Sturmian bounds for H₇⁶⁺ as a piece of the face-centred cubic lattice

Nuclei 1–7, each of charge 1, are fixed at (0,1,1), (1,1,0), (1,1,2), (2,1,1), (3,0,1), (3,2,1) and (4,1,1), in units of 1.5/√2. An electron in ℝ³, at distances r₁, …, r₇ from them, has H = −½Δ − 1/r₁ − … − 1/r₇ in atomic units. We enclose its ground energy E.

Bounds are rounded outwards (lower ones down, upper ones up), and the ratios Mv/v up for E's lower bound and down for its upper one. Gaps and percentages of −E come from the printed bounds.

The point group D₂d makes the sites within {1,7} and {2,3,5,6} equivalent. The table gives the distances Rᵢⱼ, the potential of the other charges Zⱼ, and ⟨H⟩ (rounded up) in each nucleus's own 1s orbital. Distances, overlaps and matrices are shown rounded, but used unrounded.
site | to 1 | to 2 | to 3 | to 4 | to 5 | to 6 | to 7 | Σ Zⱼ/Rᵢⱼ | 1s energy
1 | 0 | 1.5 | 1.5 | 2.12 | 3.35 | 3.35 | 4.24 | 2.64 | −2.94
2 | 1.5 | 0 | 2.12 | 1.5 | 2.60 | 2.60 | 3.35 | 2.87 | −3.16
4 | 2.12 | 1.5 | 1.5 | 0 | 1.5 | 1.5 | 2.12 | 3.61 | −3.73
Site 4 gives E ≤ −3.73, and merging all 7 units of charge gives E ≥ −24.5.

In the inner product of −½Δ + k²/2, k/rᵢ = Σₙ Pᵢₙ/n, where Pᵢₙ projects on the n² Sturmians of shell n about site i (hydrogen orbitals, all with exponent k). So H ≥ −k²/2 exactly when K = Σ ZᵢPᵢₙ/n is at most k (Birman–Schwinger). Past shell N, replacing 1/n by 1/(N+1) raises K and gives a lower bound on E, while replacing it by 0 gives an upper bound. As Σₙ Pᵢₙ = 1, either leaves a finite matrix.

For N = 1, K ≤ 3.5 + ½Σ ZᵢPᵢ₁, and that sum's nonzero eigenvalues are those of Mᵢⱼ = S(Rᵢⱼ)Zⱼ, with the overlap S(R) = (1+kR)e^(−kR). For a positive v, the top one lies between the least and greatest (Mv)ᵢ/vᵢ (Collatz–Wielandt). At k = 4.1, S(1.5) = 0.015, S(2.12) = 0.0016 and the rest are under 0.0005. Here are M, with its columns summed over equivalent sites, and a v:
M | 1,7 | 2,3,5,6 | 4 | v | Mv/v
1 | 1.000 | 0.031 | 0.002 | 1 | 1.033
2 | 0.015 | 1.002 | 0.015 | 1 | 1.033
4 | 0.003 | 0.061 | 1 | 1 | 1.065
So K ≤ 3.5 + 1.065/2 ≤ 4.1, and E ≥ −8.405.
For the upper bound, K ≥ Σ ZᵢPᵢ₁. At k = 1.78, S(1.5) = 0.254, S(2.12) = 0.109, S(2.60) = 0.055, S(3.35) = 0.018 and S(4.24) = 0.0045. Here are M, with its columns summed over equivalent sites, and a v:
M | 1,7 | 2,3,5,6 | 4 | v | Mv/v
1 | 1.004 | 0.544 | 0.109 | 3 | 1.948
2 | 0.272 | 1.220 | 0.254 | 4 | 1.804
4 | 0.219 | 1.017 | 1 | 6 | 1.787
So K reaches 1.787 ≥ 1.78, and E ≤ −1.5842.

More shells, with k tuned, give these bounds in interval arithmetic. Only functions invariant under D₂d are needed, as the ground state is positive.
N | functions | tail 7/(N+1) | lower | upper | gap/(−E) | time
1 | 3 | 7/2 | −8.09 | −1.62 | 160% | 40 ms
2 | 9 | 7/3 | −4.96 | −2.52 | 60% | 30 ms
3 | 21 | 7/4 | −4.25 | −3.27 | 24% | 30 ms
4 | 40 | 7/5 | −4.10 | −3.75 | 8.7% | 30 ms
6 | 108 | 1 | −4.049 | −4.001 | 1.2% | 50 ms
8 | 226 | 7/9 | −4.041 | −4.024 | 0.42% | 0.1 s
12 | 670 | 7/13 | −4.0367 | −4.0315 | 0.13% | 0.8 s
16 | 1484 | 7/17 | −4.0357 | −4.0334 | 0.057% | 4.6 s
17 | 1759 | 7/18 | −4.0356 | −4.0336 | 0.050% | 6.2 s
From N = 8 to 17 the gap falls like N^−2.8. The upper bound passes site 4's −3.73 by N = 4. An uncertified Ritz calculation in 301 Gaussians gives −4.0348.

A cut only misprices the weight beyond it. Here, uncertified, are the N = 17 trial state's weights ⟨Pᵢₙ⟩ in percent, the Gaussians' ⟨1/rᵢ⟩ = −∂E/∂Zᵢ, and the same derivative of the N = 2 lower bound.
site | n=1 | 2 | 3 | 4 | 5 | 6 | n>6 | ⟨1/rᵢ⟩ | at N=2
1 | 3.1 | 10.7 | 23.4 | 28.2 | 19.5 | 9.1 | 6.0 | 0.509 | 1.04
2 | 8.6 | 21.6 | 33.6 | 25.2 | 7.5 | 1.5 | 2.0 | 0.671 | 1.11
4 | 46.3 | 36.5 | 12.8 | 3.3 | 0.2 | 0.4 | 0.5 | 1.21 | 1.58
So ⟨−½Δ⟩ ≈ −4.035 + 2×0.509 + 4×0.671 + 1.21 ≈ 0.88. Cutting only some sites from 12 shells to 2 drops the lower bound from −4.037 to −4.388 for {2,3,5,6} (8.7% of −E), −4.341 for {1,7} (7.5%) and −4.047 for {4} (0.25%).

Taking one nucleus away, with the others fixed, releases its repulsion less the rise in E:
removed | N | new E | repulsion lost | net energy released
1 | 11 | [−3.5883, −3.5829] | [2.6367, 2.6368] | [2.1840, 2.1915]
2 | 9 | [−3.463, −3.452] | [2.8726, 2.8727] | [2.289, 2.303]
4 | 15 | [−3.0610, −3.0577] | [3.6094, 3.6095] | [2.6315, 2.6369]
Losing nucleus 4 provably releases most among these.